Overlapping pair projectors on a tree of eight sites

Each site has d states, and Pᵢⱼ projects two sites on the pair state (i,j) = Σₖ|kk⟩/√d. Enclose the lowest eigenvalue E₀ of
  (a) H = −P₁₂ − 4P₂₃ − P₃₄ − 4P₄₅ − 4P₄₆ − 2P₅₇ − 2P₆₈, with d = 4
  (b) H = −P₁₂ − P₂₃ − P₃₄ − 4P₄₅ − 4P₄₆ − 4P₅₇ − 4P₆₈, with d = 3
  (c) H = −4P₁₂ − P₂₃ − 3P₃₄ − P₄₅ − P₄₆ − 4P₅₇ − 4P₆₈, with d = 3
  (d) H = −P₁₂ − P₂₃ − 3P₃₄ − 3P₄₅ − 3P₄₆ − 4P₅₇ − 4P₆₈, with d = 3

Bounds, including intermediate ones, are rounded outwards (lower ones down, upper ones up). Percentages come from the rounded numbers as printed.

(a) Giving each term its own lowest eigenvalue, E₀ ≥ −18. Two projectors that share a site obey PP′P = P/d², so their ranges overlap by 1/d. Divide each bond's coupling into weights w for its two ends. Around one site, Σ wP is then at most the top eigenvalue of the Gram matrix with diagonal w and other entries √(ww′)/d. That matrix is diagonal plus rank one, so a number λ, no less than any w, is at least that eigenvalue if Σ w/(dλ − (d − 1)w) ≤ 1. Split −H into the left sides of
  P₁₂ + (5/2)P₂₃ ≤ 2.6, as 1/7.4 + 2.5/2.9 ≤ 0.9973
  (3/2)P₂₃ + (1/2)P₃₄ ≤ 1.55, as 1.5/1.7 + 0.5/4.7 ≤ 0.9888
  (1/2)P₃₄ + 2P₄₅ + 2P₄₆ ≤ 2.57, as 0.5/8.78 + 2/4.28 + 2/4.28 ≤ 0.9916
  2P₄₅ + 2P₅₇ ≤ 2.5, as 2/4 + 2/4 = 1
  2P₄₆ + 2P₆₈ ≤ 2.5, as 2/4 + 2/4 = 1
So E₀ ≥ −11.72.

For an upper bound, take 3a + 2b + c with a = (1,7)(2,3)(4,5)(6,8), b = (1,8)(2,3)(4,6)(5,7), c = (1,7)(2,3)(4,6)(5,8). Two such products, drawn together, form loops, and overlap by d^(loops − pairs). Pᵢⱼ multiplies that by 1 if i and j are an odd number of steps apart on a loop, by 1/d if an even number, and by 1/d² if on different loops. So
  ⟨a|H|a⟩ = −(10 + 8/16) = −21/2
  ⟨a|b⟩ = 1/16, ⟨a|H|b⟩ = −(1/16)(16 + 2/16) = −129/128
  ⟨a|c⟩ = 1/4, ⟨a|H|c⟩ = −(1/4)(14 + 4/16) = −57/16
  ⟨b|H|b⟩ = −(10 + 8/16) = −21/2
  ⟨b|c⟩ = 1/4, ⟨b|H|c⟩ = −(1/4)(10 + 8/16) = −21/8
  ⟨c|H|c⟩ = −(8 + 10/16) = −69/8
and ⟨H⟩ = [9·(−21/2) + 12·(−129/128) + 6·(−57/16) + 4·(−21/2) + 4·(−21/8) − 69/8]/[9 + 12·(1/16) + 6·(1/4) + 4 + 4·(1/4) + 1] = −2017/184 ≤ −10.9619.

Hence −11.72 ≤ E₀ ≤ −10.9619, a gap of 7.7% of the trial energy's depth below the spectrum's mean (at −9/8).

(b) Term by term, E₀ ≥ −19. Split −H into the left sides of
  P₁₂ + P₂₃ ≤ 4/3, as 1/2 + 1/2 = 1
  P₃₄ + P₄₅ + P₄₆ ≤ 5/3, as 1/3 + 1/3 + 1/3 = 1
  3P₄₅ + 4P₅₇ ≤ 4.76, as 3/8.28 + 4/6.28 ≤ 0.9993
  3P₄₆ + 4P₆₈ ≤ 4.76, as 3/8.28 + 4/6.28 ≤ 0.9993
So E₀ ≥ −12.52.

For an upper bound, take 2a + b + c with a = (1,2)(3,4)(5,7)(6,8), b = (1,2)(3,7)(4,5)(6,8), c = (1,2)(3,8)(4,6)(5,7). So
  ⟨a|H|a⟩ = −(10 + 9/9) = −11
  ⟨a|b⟩ = 1/3, ⟨a|H|b⟩ = −(1/3)(14 + 5/9) = −131/27
  ⟨a|c⟩ = 1/3, ⟨a|H|c⟩ = −(1/3)(14 + 5/9) = −131/27
  ⟨b|H|b⟩ = −(9 + 10/9) = −91/9
  ⟨b|c⟩ = 1/9, ⟨b|H|c⟩ = −(1/9)(18 + 1/9) = −163/81
  ⟨c|H|c⟩ = −(9 + 10/9) = −91/9
and ⟨H⟩ = [4·(−11) + 4·(−131/27) + 4·(−131/27) − 91/9 + 2·(−163/81) − 91/9]/[4 + 4·(1/3) + 4·(1/3) + 1 + 2·(1/9) + 1] = −542/45 ≤ −12.0444.

Hence −12.52 ≤ E₀ ≤ −12.0444, a gap of 4.8% of the trial energy's depth below the spectrum's mean (at −19/9). Numerically (uncertified) E₀ ≈ −12.2237, so the lower bound has 62% of the slack.

(c) Term by term, E₀ ≥ −18. Split −H into the left sides of
  4P₁₂ + P₂₃ ≤ 4.15, as 4/4.45 + 1/10.45 ≤ 0.9946
  3P₃₄ + (1/2)P₄₅ + (1/2)P₄₆ ≤ 3.14, as 3/3.42 + 0.5/8.42 + 0.5/8.42 ≤ 0.9960
  (1/2)P₄₅ + 4P₅₇ ≤ 4.07, as 0.5/11.21 + 4/4.21 ≤ 0.9948
  (1/2)P₄₆ + 4P₆₈ ≤ 4.07, as 0.5/11.21 + 4/4.21 ≤ 0.9948
So E₀ ≥ −15.43.

For an upper bound, take 4a + b with a = (1,2)(3,4)(5,7)(6,8), b = (1,2)(3,7)(4,5)(6,8). So
  ⟨a|H|a⟩ = −(15 + 3/9) = −46/3
  ⟨a|b⟩ = 1/3, ⟨a|H|b⟩ = −(1/3)(16 + 2/9) = −146/27
  ⟨b|H|b⟩ = −(9 + 9/9) = −10
and ⟨H⟩ = [16·(−46/3) + 8·(−146/27) − 10]/[16 + 8·(1/3) + 1] = −8062/531 ≤ −15.1826.

Hence −15.43 ≤ E₀ ≤ −15.1826, a gap of 1.9% of the trial energy's depth below the spectrum's mean (at −2). Numerically E₀ ≈ −15.3809, so the upper bound has 80% of the slack.

(d) Term by term, E₀ ≥ −19. Split −H into the left sides of
  P₁₂ + (1/2)P₂₃ ≤ 1.1, as 1/1.3 + 0.5/2.3 ≤ 0.9867
  (1/2)P₂₃ + P₃₄ ≤ 1.1, as 0.5/2.3 + 1/1.3 ≤ 0.9867
  2P₃₄ + P₄₅ + P₄₆ ≤ 2.42, as 2/3.26 + 1/5.26 + 1/5.26 ≤ 0.9938
  2P₄₅ + 4P₅₇ ≤ 4.38, as 2/9.14 + 4/5.14 ≤ 0.9971
  2P₄₆ + 4P₆₈ ≤ 4.38, as 2/9.14 + 4/5.14 ≤ 0.9971
So E₀ ≥ −13.38.

For an upper bound, take 4a + b + c with a = (1,2)(3,4)(5,7)(6,8), b = (1,2)(3,7)(4,5)(6,8), c = (1,2)(3,8)(4,6)(5,7). So
  ⟨a|H|a⟩ = −(12 + 7/9) = −115/9
  ⟨a|b⟩ = 1/3, ⟨a|H|b⟩ = −(1/3)(15 + 4/9) = −139/27
  ⟨a|c⟩ = 1/3, ⟨a|H|c⟩ = −(1/3)(15 + 4/9) = −139/27
  ⟨b|H|b⟩ = −(8 + 11/9) = −83/9
  ⟨b|c⟩ = 1/9, ⟨b|H|c⟩ = −(1/9)(18 + 1/9) = −163/81
  ⟨c|H|c⟩ = −(8 + 11/9) = −83/9
and ⟨H⟩ = [16·(−115/9) + 8·(−139/27) + 8·(−139/27) − 83/9 + 2·(−163/81) − 83/9]/[16 + 8·(1/3) + 8·(1/3) + 1 + 2·(1/9) + 1] = −6263/477 ≤ −13.1299.

Hence −13.38 ≤ E₀ ≤ −13.1299, a gap of 2.3% of the trial energy's depth below the spectrum's mean (at −19/9). Numerically E₀ ≈ −13.1724, so the lower bound has 83% of the slack.